Four bosons on Haldane's sphere at 2l = 7 with Gaussian repulsion

N = 4 bosons share the 8 orbitals of one Landau level on a sphere, a finite shell with l = 7/2. That is one flux quantum above the value 2l = 2 N − 2 of Laughlin's ν = 1/2 state. With n_m the number of pairs of angular momentum 2l − m (m even), and Haldane's pseudopotentials V_m as coefficients,
H = 0.735 n₀ + 0.43 n₂ + 0.287 n₄ + 0.225 n₆.
These are the rounded values for exp(−r²/8) in the n = 0 Landau level, with r the chord in magnetic lengths ℓ and radius √(7/2). There is no neutralizing background. Bound the ground-state energy E.

After allowing for any numerical error, bounds are rounded outwards (lower ones down, upper ones up), and the certificate's constant down. Gaps come from the printed numbers.

The 4 numbers n_m ≥ 0 sum to 6. Spread evenly over the pair states they give 3.073, the mean energy of all 330 states. The occupations 20000002 of the L_z orbitals give E ≤ 2.501. An unrestricted condensate (0.1 s) gives E ≤ 2.833. The best vector in 24 occupation states (5 ms) gives E ≤ 2.211. Gaps to the best upper bound are given as shares of the 0.862 gained below that mean.

Minimizing ⟨H⟩ over mean n_m, under conditions that every state obeys, bounds E from below. The rank-k density multipole has the square G_k = 4 + 2 Σ R_k(m) n_m ≥ 0, where the 6j symbol in R_k(m) = 8(−1)^m{7/2 7/2 7−m; 7/2 7/2 k} makes it a polynomial in x = (7 − m)(8 − m)/31.5 − 1: R₁ = x, R₂ = (63 x² + 2 x − 21)/40.
With G₁ alone, the minimum 2.151 has n₂ = 3 and n₄ = 3, where R₁ ≈ −0.048, −0.619 and G₁ = 0. Dually, with rounded multipliers, every V_m ≥ 0.4418 + 0.2502 R₁, and Σ R_k n_m ≥ −2, so E ≥ 6·0.4418 − 2·0.2502 ≥ 2.150.
Each row gives the bound, and the multipole that its minimum violates most, both from unrounded n_m.
conditions | E ≥ | gap | worst multipole | time
G_k, k ≤ 1 | 2.151 | 7.0% | all ≥ 0 | <1 ms
Onsager's choice, subtracting the potential's own multipole expansion, gives 2.104 (gap 12%).

A rounded certificate for the full linear program subtracts
0.125 G₁
from H, leaving the constant −0.5000 and pair energies ≥ 0.4417. So E ≥ 6·0.4417 − 0.5000 ≥ 2.150. The best trial state's excess of 0.061 over that sits, by unrounded values, in G₁ (80%) and n₆ (17%), with the other 3% in smaller terms. The unrounded certificate, which isn't printed, proves the stronger 2.151.

In all, 2.151 ≤ E ≤ 2.211, with the lower bound from the unrounded certificate.

The mean n_m at each optimum, and the structure factor from all the unrounded n_m (uncertified):
m | x | spread evenly | linear program | best trial
0 | 0.78 | 2.50 | 0 | 0.02
2 | −0.05 | 1.83 | 3.00 | 3.62
4 | −0.62 | 1.17 | 3.00 | 1.79
6 | −0.94 | 0.50 | 0 | 0.58
G_k/4 for k = 1, …, 7, linear program: 0, 0.29, 1.58, 1.01, 1.52, 1.96, 1.34.
Best trial: 0.10, 0.33, 1.16, 1.52, 1.63, 1.59, 1.44.

Adding ⟨H⟩ ≤ 2.211 and extremizing each quantity proves that every ground state has ⟨n₀⟩ ≤ 0.61, 1.51 ≤ ⟨n₂⟩ ≤ 4.20, 5.01 ≤ ⟨G₅⟩ ≤ 6.88 and G₁ ≤ 0.480. As L(L + 1) = 15.75 G₁, its angular momentum is L ≤ 2, out of a possible 14.